A sum of squares for a Heisenberg magnet on a graph of seven sites and nine bonds

Site i has spin sᵢ and spin vector Sᵢ (ħ = 1). Enclose the lowest eigenvalue E₀ of
  (a) H = 3S₁·S₂ + 3S₁·S₃ + 4S₂·S₄ + 3S₂·S₅ + 4S₃·S₄ + 3S₃·S₅ + 3S₄·S₅ + 3S₅·S₆ + 3S₅·S₇, with all spins 1/2
  (b) H = 3S₁·S₂ + 3S₁·S₃ + 2S₂·S₄ + 2S₂·S₅ + 2S₃·S₄ + 2S₃·S₅ + S₄·S₅ + S₅·S₆ + S₅·S₇, with all spins 1/2

Bounds are rounded outwards (lower ones down, upper ones up). Percentages come from the rounded numbers as printed.

(a) The aim is to write the energy as a constant plus squares A†A, whose means cannot be negative. Write [i j] for 4Sᵢ·Sⱼ. For spins ½, [i j]² = 3 − 2[i j] and [i j][j k] + [j k][i j] = 2[i k]. H is unchanged by the site permutations (2 3) and (6 7). Average the ground state over the group that these generate, and write ≃ between operators that then have equal means. Let K = 4H ≃ 6[1 2] + 8[2 4] + 6[2 5] + 3[4 5] + 6[5 6], and take
  A₁ = 2 − 2[1 4] − [1 5]
    A₁² = 19 − 16[1 4] − 6[1 5] + 4[4 5]
  A₂ = 11 + 3[1 3] + 3[3 4] + [3 5]
    A₂² = 178 + 48[1 3] + 48[3 4] + 20[3 5] + 18[1 4] + 6[1 5] + 6[4 5] ≃ 178 + 48[1 2] + 48[2 4] + 20[2 5] + 18[1 4] + 6[1 5] + 6[4 5]
  A₃ = 8 + [2 5] + [3 5] + [4 5] + 2[5 6] + 2[5 7]
    A₃² = 97 + 14[2 5] + 14[3 5] + 14[4 5] + 24[5 6] + 24[5 7] + 2[2 3] + 2[2 4] + 4[2 6] + 4[2 7] + 2[3 4] + 4[3 6] + 4[3 7] + 4[4 6] + 4[4 7] + 8[6 7] ≃ 97 + 28[2 5] + 14[4 5] + 48[5 6] + 2[2 3] + 4[2 4] + 16[2 6] + 8[4 6] + 8[6 7]
  A₄ = 2[2 6] + [3 6] + 2[4 6]
    A₄² = 27 − 8[2 6] + 4[2 3] + 8[2 4] − 2[3 6] + 4[3 4] − 8[4 6] ≃ 27 − 10[2 6] + 4[2 3] + 12[2 4] − 8[4 6]
Let W = A₁² + A₂² + A₃² + A₄², and compare it with the energy term by term:
operator | coefficient in W | in 8K
[1 2] | 48 | 48
[2 4] | 48 + 4 + 12 = 64 | 64
[2 5] | 20 + 28 = 48 | 48
[4 5] | 4 + 6 + 14 = 24 | 24
[5 6] | 48 | 48
[1 4] | −16 + 18 = 2 | 0
[1 5] | −6 + 6 = 0 | 0
[2 3] | 2 + 4 = 6 | 0
[2 6] | 16 − 10 = 6 | 0
[4 6] | 8 − 8 = 0 | 0
[6 7] | 8 | 0
1 | 19 + 178 + 97 + 27 = 321 | 0
So 8K ≃ W − 321 − 2[1 4] − 6[2 3] − 6[2 6] − 8[6 7]. As ⟨W⟩ ≥ 0 and each bracket is −3 or 1, 4E₀ ≥ (−321 − 2 − 6 − 6 − 8)/8 = −343/8 = −42.875.

For an upper bound, take the state with
  S₂ + S₃ (spin 1) and S₁ + S₄ (spin 1) coupled to spin 0, with scalar product −2
  S₆ + S₇ (spin 1) and S₅ coupled to spin 1/2 up, with scalar product −1 and ⟨S₅ᶻ⟩ = −1/6, ⟨S₆ᶻ⟩ = ⟨S₇ᶻ⟩ = 1/3
In a group of sites at its largest spin p, Sᵢ acts as sᵢ/p times the group's spin, and an inner bond gives sᵢsⱼ. The moments follow from a rule: if spins p and q are coupled to total spin S with Sᶻ = S, the first has the mean z component [S(S+1) + p(p+1) − q(q+1)]/(2S + 2). A bond between separate factors of the state gives ⟨Sᵢᶻ⟩⟨Sⱼᶻ⟩. This gives ⟨H⟩ = 3·(−1/2) + 3·(−1/2) + 4·(−1/2) + 4·(−1/2) + 3·(−1/2) + 3·(−1/2) = −10.

Hence −10.7188 ≤ E₀ ≤ −10, a gap of 7.2% of the trial energy's depth below the spectrum's mean (at 0). Numerically (uncertified) E₀ ≈ −10.2775, so the lower bound has 61% of the slack.

(b) Average as before. Let K = 4H ≃ 6[1 2] + 4[2 4] + 4[2 5] + [4 5] + 2[5 6], and take
  A₁ = 10 + 2[1 2] + 2[1 3] − [1 4] − [1 5]
    A₁² = 130 + 32[1 2] + 32[1 3] − 22[1 4] − 22[1 5] + 8[2 3] − 4[2 4] − 4[2 5] − 4[3 4] − 4[3 5] + 2[4 5] ≃ 130 + 64[1 2] − 22[1 4] − 22[1 5] + 8[2 3] − 8[2 4] − 8[2 5] + 2[4 5]
  A₂ = 5 + [1 3] + [3 4] + [3 5]
    A₂² = 34 + 8[1 3] + 8[3 4] + 8[3 5] + 2[1 4] + 2[1 5] + 2[4 5] ≃ 34 + 8[1 2] + 8[2 4] + 8[2 5] + 2[1 4] + 2[1 5] + 2[4 5]
  A₃ = 4 + [5 6] + [5 7]
    A₃² = 22 + 6[5 6] + 6[5 7] + 2[6 7] ≃ 22 + 12[5 6] + 2[6 7]
Let W = A₁² + 19A₂² + 6A₃²:
operator | in W | in 36K
[1 2] | 64 + 19·8 = 216 | 216
[2 4] | −8 + 19·8 = 144 | 144
[2 5] | −8 + 19·8 = 144 | 144
[4 5] | 2 + 19·2 = 40 | 36
[5 6] | 6·12 = 72 | 72
[1 4] | −22 + 19·2 = 16 | 0
[1 5] | −22 + 19·2 = 16 | 0
[2 3] | 8 | 0
[6 7] | 6·2 = 12 | 0
1 | 130 + 19·34 + 6·22 = 908 | 0
So 36K ≃ W − 908 − 4[4 5] − 16[1 4] − 16[1 5] − 8[2 3] − 12[6 7]. Thus 4E₀ ≥ (−908 − 4 − 16 − 16 − 8 − 12)/36 = −241/9 ≥ −26.7778.

For an upper bound, take 2a + b − c + d, where a = (1,2)(3,4)(5,6), b = (1,3)(2,4)(5,6), c = (1,6)(2,4)(3,5), d = (1,3)(2,5)(4,6) are products of singlets (↑↓ − ↓↑)/√2, with the free spin up. Between two of them, Sᵢ·Sⱼ is −3/4 or 3/4 times the overlap if their bonds link i to j in an odd or even number of steps, and otherwise 0. So
  ⟨a|H|a⟩ = (3/4)(−3 − 2 − 1) = −9/2
  ⟨a|b⟩ = 1/2, ⟨a|H|b⟩ = (3/8)(−3 − 3 − 2 − 2 − 1) = −33/8
  ⟨a|c⟩ = −1/4, ⟨a|H|c⟩ = (−3/16)(−3 − 3 − 2 − 2 − 2 − 2 + 1 − 1) = 21/8
  ⟨a|d⟩ = 1/4, ⟨a|H|d⟩ = (3/16)(−3 − 3 − 2 − 2 − 2 − 2 + 1 − 1) = −21/8
  ⟨b|H|b⟩ = (3/4)(−3 − 2 − 1) = −9/2
  ⟨b|c⟩ = −1/2, ⟨b|H|c⟩ = (−3/8)(−3 − 2 − 2 − 1) = 3
  ⟨b|d⟩ = 1/2, ⟨b|H|d⟩ = (3/8)(−3 − 2 − 2 + 1 − 1) = −21/8
  ⟨c|H|c⟩ = (3/4)(−2 − 2) = −3
  ⟨c|d⟩ = −1/4, ⟨c|H|d⟩ = (−3/16)(−3 − 3 − 2 − 2 − 2 − 2 + 1 − 1) = 21/8
  ⟨d|H|d⟩ = (3/4)(−3 − 2) = −15/4
and ⟨H⟩ = [4·(−9/2) + 4·(−33/8) − 4·(21/8) + 4·(−21/8) − 9/2 − 2·3 + 2·(−21/8) − 3 − 2·(21/8) − 15/4]/[4 + 4·(1/2) − 4·(−1/4) + 4·(1/4) + 1 − 2·(−1/2) + 2·(1/2) + 1 − 2·(−1/4) + 1] = −37/6 ≤ −6.1666.

Hence −6.6945 ≤ E₀ ≤ −6.1666, a gap of 8.6% of the trial energy's depth below the spectrum's mean (at 0). Numerically E₀ ≈ −6.3909, so the lower bound has 58% of the slack.